Bounds on the charge gap of a C₁₂H₁₀ non-Kekulé diradical with one square and one pentagon in the extended Hubbard model

The molecule is C₁₂H₁₀, with the SMILES [CH2]C(=C)C1=CC2=C([CH2])C(=C)C2=C1. Its 12 carbons, numbered in that order, have one π orbital each, and the 13 bonds are 1–2–3, 4–5–6–7–8, 9–10, 11–12, 2–4, 4–12, 6–11, 7–9 and 9–11. The Hamiltonian is H = −t Σ hᵢⱼ + U Σ nᵢ↑nᵢ↓ + V Σ (nᵢ − 1)(nⱼ − 1), where hᵢⱼ = Σσ (c†ᵢσ cⱼσ + h.c.) hops along a bond. Here t = 1, U = 3 and V = 1 on the bonds, so energies are in units of t.

E(N) is the lowest energy of this finite lattice model with N π electrons and any spin. We bound Δ = E(13) + E(11) − 2E(12), the model's ionization energy less its electron affinity.

Bounds are rounded outwards (lower ones down, upper ones up). Differences and percentages come from the printed numbers.

The Hückel levels are −2.5356, −1.9206, −1.1917, −1, −0.4142, −0.3743, 0, 0.7277, 1, 1.2197, 2.0748 and 2.4142, so 12 free electrons close a shell below a gap of 0.3743. Atom by atom, the frontier orbitals are (0.25, 0.09, 0.25, −0.47, −0.13, 0.42, −0.13, −0.34, −0.13, −0.34, 0.42, −0.13) at −0.3743 and (0.71, 0, −0.71, 0, 0, 0, 0, 0, 0, 0, 0, 0) at 0. The interaction alone is least for occupations such as 111111111110, 111111111111 and 211111111111, with 11, 12 and 13 electrons.

energy | N = 11 | N = 12 | N = 13 | second difference
free electrons | −14.4985 | −14.8728 | −14.8728 | 0.3743
least interaction energy | 0 | 0 | 3 | 3
best determinant found (upper bounds) | −9.597 | −8.649 | −7.056 | 0.645
Lanczos vector (upper bounds) | −10.365 | −9.531 | −7.998 | 0.699

The Lanczos vectors have spins 3/2, 1 and 1/2. To prove Δ > 0, lower bounds on E(11) and E(13) must add up to more than 2×(−9.531) = −19.062. For each N we minimize ⟨H⟩ over moments for which ⟨A†B⟩ is a positive semidefinite matrix and ⟨A†(Σnᵢ − N)⟩ = 0, averaging over the four permutations of the atoms that preserve H, and verify the dual solution in interval arithmetic. For N = 11 and 13 every multiplet has a member with total Sᶻ = ½, so that is fixed too. Rung 0 draws A and B from 1, cᵢσ, nᵢ, nᵢ↑nᵢ↓, cᵢ↑cᵢ↓ and the spins Sᵢ, and each later rung adds a family, all together with adjoints, spin-rotated images and i ↔ j.

rung | added | most moments | seconds | E(11) ≥ | E(12) ≥ | E(13) ≥ | Δ ≥ | Δ ≤
0 | – | 422 | 1.5 | −14.998 | −14.467 | −12.675 | −8.611 | 10.571
1 | nᵢ↓cᵢ↑ on the 12 atoms | 604 | 1.8 | −13.688 | −12.670 | −10.930 | −5.556 | 6.977
2 | c†ᵢσ cⱼσ′ and cᵢσ cⱼσ′ on the 13 bonds | 1700 | 18 | −11.921 | −10.897 | −9.075 | −1.934 | 3.431
3 | Sᶻᵢcⱼ↑ + S⁻ᵢcⱼ↓ on the 13 bonds | 2350 | 33 | −11.526 | −10.482 | −8.780 | −1.244 | 2.601
4 | nᵢcⱼ↑ on the 13 bonds | 3418 | 77 | −11.217 | −10.226 | −8.459 | −0.614 | 2.089

No rung decides the sign of Δ, which the trial states put at 0.699. The last brackets on the three energies are 0.852, 0.695 and 0.461 wide, which makes that on Δ 2.703 wide, or 387% of the trial states' |Δ|.

Rung 3 gives these bounds when it is told less about the sector.

rung 3 with | E(11) ≥ | E(12) ≥ | E(13) ≥ | Δ ≥ | Δ ≤
no condition on Sᶻ | −11.547 | −10.482 | −8.823 | −1.308 | 2.601
only ⟨Σnᵢ⟩ = N | −11.548 | −10.482 | −8.824 | −1.310 | 2.601

These are some of the last rung's uncertified moments, with the symmetry-averaged trial states' in brackets.

moment | N = 11 | N = 12 | N = 13
⟨n₁⟩ | 0.891 (0.956) | 0.982 (0.984) | 1.078 (1.045)
⟨n₂⟩ | 0.942 (0.979) | 0.982 (0.999) | 1.025 (0.989)
⟨n₄⟩ | 0.940 (0.908) | 1.018 (0.942) | 1.105 (1.152)
⟨n₅⟩ | 0.905 (0.884) | 1.008 (1.067) | 1.116 (1.133)
⟨n₆⟩ | 0.932 (0.922) | 1.016 (0.986) | 1.108 (1.145)
⟨n₇⟩ | 0.942 (0.933) | 0.991 (0.994) | 1.026 (1.000)
⟨n₈⟩ | 0.890 (0.862) | 1.001 (0.998) | 1.106 (1.107)
Σ⟨nᵢ↑nᵢ↓⟩ | 1.431 (1.529) | 1.821 (1.892) | 2.498 (2.610)

For other values of V rung 3 gives:

V | E(11) | E(12) | E(13) | Δ ≥ | trial Δ | Δ ≤
0 | [−9.594, −8.990] | [−8.571, −8.052] | [−6.843, −6.515] | −0.333 | 0.599 | 1.637
0.375 | [−10.203, −9.432] | [−9.186, −8.541] | [−7.462, −6.993] | −0.583 | 0.657 | 1.947
0.75 | [−10.943, −9.956] | [−9.910, −9.103] | [−8.199, −7.558] | −0.936 | 0.692 | 2.306
1.5 | [−13.151, −11.420] | [−12.083, −10.598] | [−10.338, −9.099] | −2.293 | 0.677 | 3.647
3 | [−23.060, −21.473] | [−21.836, −19.299] | [−20.062, −18.477] | −4.524 | −1.352 | 3.722